Frustrating spins 5/2 on a 6-site fragment of the face-centred cubic lattice

All 6 sites have spin s = 5/2. H = Σ J Sᵢ·Sⱼ over 9 bonds:
J = 1 on 1–2, 1–4, 2–5, 3–5, 5–6
J = x on 1–5, 2–3, 2–6, 3–6
As x rises from 0, bound the first point x* at which the ground state's total spin changes.

Bounds are rounded outwards (lower ones down, upper ones up), and the intercepts and slopes of the states' lines are rounded up. Percentages come from the printed bounds.

Write H = A + xB. For x ≤ 0, Lieb–Mattis applies to the sublattices {1,5} and {2,3,4,6}, of spins 2×5/2 = 5 and 4×5/2 = 10, so S = 5. Let E be the lowest energy with S = 5, and F that of the other 15 sectors. Certified diagonalization (0.5 s) gives, at x = 0:
S | multiplets | energy ≥ | slope ⟨B⟩ ≤
1 | 315 | −29.232 | 9.435
2 | 475 | −31.292 | 14.454
3 | 575 | −32.982 | 17.997
4 | 609 | −34.450 | 20.876
5 | 581 | −35.782 | 23.506
6 | 505 | −32.558 | 22.436
7 | 405 | −28.552 | 21.893
8 | 300 | −23.780 | 21.793
The 8 sectors left out have energy ≥ −26.754.

Split B into solvable pieces, with S(…) summing spins:
  0.5 S(2,3,6)² ≥ 0.5×(1/2)×(3/2) = 0.375
  S₁·S₅ ≥ −(5/2)×(5/2 + 1) = −8.75
Subtract the squares' s(s+1) terms, 1.5×8.75 = 13.125. So B ≥ 0.375 − 8.75 − 13.125 = −21.5. By Weyl, F ≥ −34.45 − 21.5x while E's state at x = 0 gives E ≤ −35.781 + 23.506x, so x* ≥ 1.331/45.006 ≥ 0.0295.

E and F are concave, so they lie above their chords and below their states' lines ⟨A⟩ + x⟨B⟩. The spin holds while one of E's lines is under F's chords, and has changed once one of F's lines is under E's chords. A coarse scan first finds the spin changed at x = 0.5, so start there.
x = 0.5: E ≥ −26.088 with line −30.115 + 8.057x, and F ≥ −30.333 (S = 0) with line −23.909 − 12.846x.
  −35.781 + 23.506x minus F's chord is −1.331 at 0 and 6.305 at 0.5, so x* ≥ 0.5×1.331/7.636 ≥ 0.087.
  −23.909 − 12.846x minus E's chord is 11.873 at 0 and −4.244 at 0.5, so x* ≤ 0.5×11.873/16.117 ≤ 0.37.
x = 0.2: E ≥ −31.201 with line −35.602 + 22.01x, and F ≥ −30.68 (S = 4) with line −33.927 + 16.24x.
  [0, 0.2] is safe: at worst, at 0.2, −31.200 < −30.680.
  −35.602 + 22.01x minus F's chord is −0.52 at 0.2 and 5.736 at 0.5, so x* ≥ 0.2 + 0.3×0.52/6.256 ≥ 0.22.
  −23.909 − 12.846x minus E's chord is 4.7228 at 0.2 and −4.244 at 0.5, so x* ≤ 0.2 + 0.3×4.7228/8.9668 ≤ 0.36.
x = 0.3: E ≥ −29.087 with line −35.088 + 20.008x, and F ≥ −29.234 (S = 4) with line −32.984 + 12.504x.
  −35.088 + 20.008x minus F's chord is −0.4064 at 0.2 and 0.1484 at 0.3, so x* ≥ 0.2 + 0.1×0.4064/0.5548 ≥ 0.2732.
  −32.984 + 12.504x minus E's chord is 0.7178 at 0.2 and −0.1458 at 0.3, so x* ≤ 0.2 + 0.1×0.7178/0.8636 ≤ 0.2832.
x = 0.28: E ≥ −29.4923 with line −35.2453 + 20.5468x, and F ≥ −29.492 (S = 4) with line −33.2258 + 13.3357x.
  [0.2, 0.28] is safe: at worst, at 0.28, −29.4921 < −29.4920.
  −35.2453 + 20.5468x minus F's chord is −0.000196 at 0.28 and 0.15274 at 0.3, so x* ≥ 0.28 + 0.02×0.000196/0.152936 ≥ 0.2800.
  −33.2258 + 13.3357x minus E's chord is 0.000496 at 0.28 and −0.13809 at 0.3, so x* ≤ 0.28 + 0.02×0.000496/0.138586 ≤ 0.2801.

So 0.2800 ≤ x* ≤ 0.2801. The width is 0.036% of the lower end, and Weyl's bound reached 11% of that end. Classical spins start to cant near 0.250. Further diagonalization finds a ground state with S = 4 at x = 0.281; S = 0 at x = 0.5 and 1; S = 1 at x = 1.5 and 2; S = 2 at x = 3, 5 and 10.